Ground-state bootstrap of a double well coupled to a harmonic mode

On the whole of ℝ², with ħ = 1, H = ½(p_x² + p_y²) + V and
  V = 0.5(x² − 1)² − 0.25x + 3(y − x)².
Bound the ground energy E₀ on both sides.

Bounds, including derived ones, are rounded outwards (lower ones down, upper ones up). Widths, growth factors and percentages come from the printed numbers, and keep two significant digits.

Expanded, V = 0.5x⁴ + 2x² − 6xy + 3y² − 0.25x + 0.5. The partial derivatives of V are
  V_x = 2x³ + 4x − 6y − 0.25
  V_y = −6x + 6y
Stationarity, ⟨[H, O]⟩ = 0, gives
  O = xp_x: ⟨p_x²⟩ = 2⟨x⁴⟩ + 4⟨x²⟩ − 6⟨xy⟩ − 0.25⟨x⟩
  O = yp_y: ⟨p_y²⟩ = −6⟨xy⟩ + 6⟨y²⟩
  O = p_x: 2⟨x³⟩ + 4⟨x⟩ − 6⟨y⟩ − 0.25 = 0
  O = p_y: −6⟨x⟩ + 6⟨y⟩ = 0
So E₀ = ⟨ε⟩, with ε = 1.5x⁴ + 4x² − 12xy + 6y² − 0.375x + 0.5.

Every state has ⟨O†O⟩ ≥ 0, and the ground state also has ⟨O†[H, O]⟩ ≥ 0, as O cannot lower its energy. For O = ∂_x + W, with a polynomial W, these are ⟨P⟩ ≥ 0 and ⟨N⟩ ≥ 0, where
  P = xV_x + W² − W_x, N = ½V_xx − 2WV_x + 0.5|∇W|², and likewise in the other variables.

From below:
  O = ∂_x − 0.3 + 1.8x − 1.5y + 0.2x²: P₁ = 2.04x⁴ + 0.72x³ − 0.6x²y + 7.12x² − 11.4xy + 2.25y² − 1.73x + 0.9y − 1.71
  O = ∂_y − 0.2 − 1.6x + 1.8y + 0.2x²: P₂ = 0.04x⁴ − 0.64x³ + 0.72x²y + 2.48x² − 11.76xy + 9.24y² + 0.64x − 0.72y − 1.76
  ε − 0.5P₁ − 0.5P₂ = 0.46x⁴ − 0.04x³ − 0.06x²y − 0.8x² − 0.42xy + 0.255y² + 0.17x − 0.09y + 2.235
This equals 1.68 + vᵀGv, where the positive pivots of G's Gaussian elimination show that it is a sum of squares:
  v = (y, x², x, 1), G = [0.255, −0.03, −0.21, −0.045; −0.03, 0.46, −0.02, −0.49; −0.21, −0.02, 0.18, 0.085; −0.045, −0.49, 0.085, 0.555], pivots ≈ 0.26, 0.46, 0.0027, 0.0095
Hence E₀ ≥ 1.68.

Give weight 1 to x and weight 2 to y and each momentum. Both conditions, for all O up to a total weight, and stationarity, for products of two such O, form a semidefinite program in the moments. Its least and greatest ⟨H⟩ bound E₀, and its duals are checked exactly. The width between the bounds is relative to the zero-point energy, E₀ − min V ≈ 2.39.

constraints | free moments | lower | upper | width | seconds
⟨V⟩ with position moments only | 8 | −0.2574 | none | — | 0.007
weight 2, without ⟨O†[H, O]⟩ ≥ 0 | 6 | 1.78 | none | — | 0.009
weight 2 (6 operators) | 7 | 1.78 | 2.42 | 0.27 | 0.02
weight 3 (10 operators) | 15 | 2.111 | 2.27 | 0.067 | 0.03
weight 4 (20 operators) | 24 | 2.13704 | 2.1395 | 0.0010 | 0.09
weight 5 (30 operators) | 42 | 2.1371873 | 2.137214 | 1.1×10⁻⁵ | 0.3
weight 6 (50 operators) | 55 | 2.13719210 | 2.13719212 | 8.4×10⁻⁹ | 1

Trial states give E₀ ≤ 2.53 (Hartree product) and E₀ ≤ 2.13719211 (44 oscillator states a variable). The bootstrap's upper bound passes the first at weight 2.

With constraints left out at weight 4, each bound's distance from the opposite end of the best interval, [2.13719210, 2.13719211], grows by the factor in brackets:

restriction | lower | upper
momenta appear in no product | 2.099 (×250) | 2.41 (×120)
no O above weight 2 mixes variables | 2.1337 (×23) | 2.175 (×16)
⟨O†[H, O]⟩ ≥ 0 only to weight 3, stationarity kept | 2.121 (×110) | 2.26 (×53)
⟨O†O⟩ only to weight 3 | 2.1349 (×15) | 2.193 (×24)
no O of weight 4 acts on x | 2.117 (×130) | 2.24 (×45)

The same constraints bound other means. The further columns are uncertified.

mean of | certified at weight 4 | a loose optimum at weight 2, without ⟨O†[H, O]⟩ ≥ 0 | Hartree product state
x | [0.4573, 0.4646] | 0.058 | 0.81
y | [0.4573, 0.4646] | 0.058 | 0.81
x² | [0.6634, 0.6667] | 1.06 | 0.83
y² | [0.7122, 0.7159] | 1.08 | 0.86
xy | [0.5460, 0.5495] | 0.92 | 0.65
x⁴ | [0.9570, 0.9627] | 1.13 | 1.15
p_x² | [1.1763, 1.1797] | 0.94 | 1.48

The covariance of x and y is in [0.330, 0.341], so they are correlated. The variance of y is at least 0.496, so the dipole sum rule makes its polarizability at least 4 × 0.496² ≥ 0.984. A Gaussian with variances 0.17 and 0.2, centred at (0.81, 0.81), gives E₀ ≤ 2.535, above the best upper bound by 17% of the zero-point energy.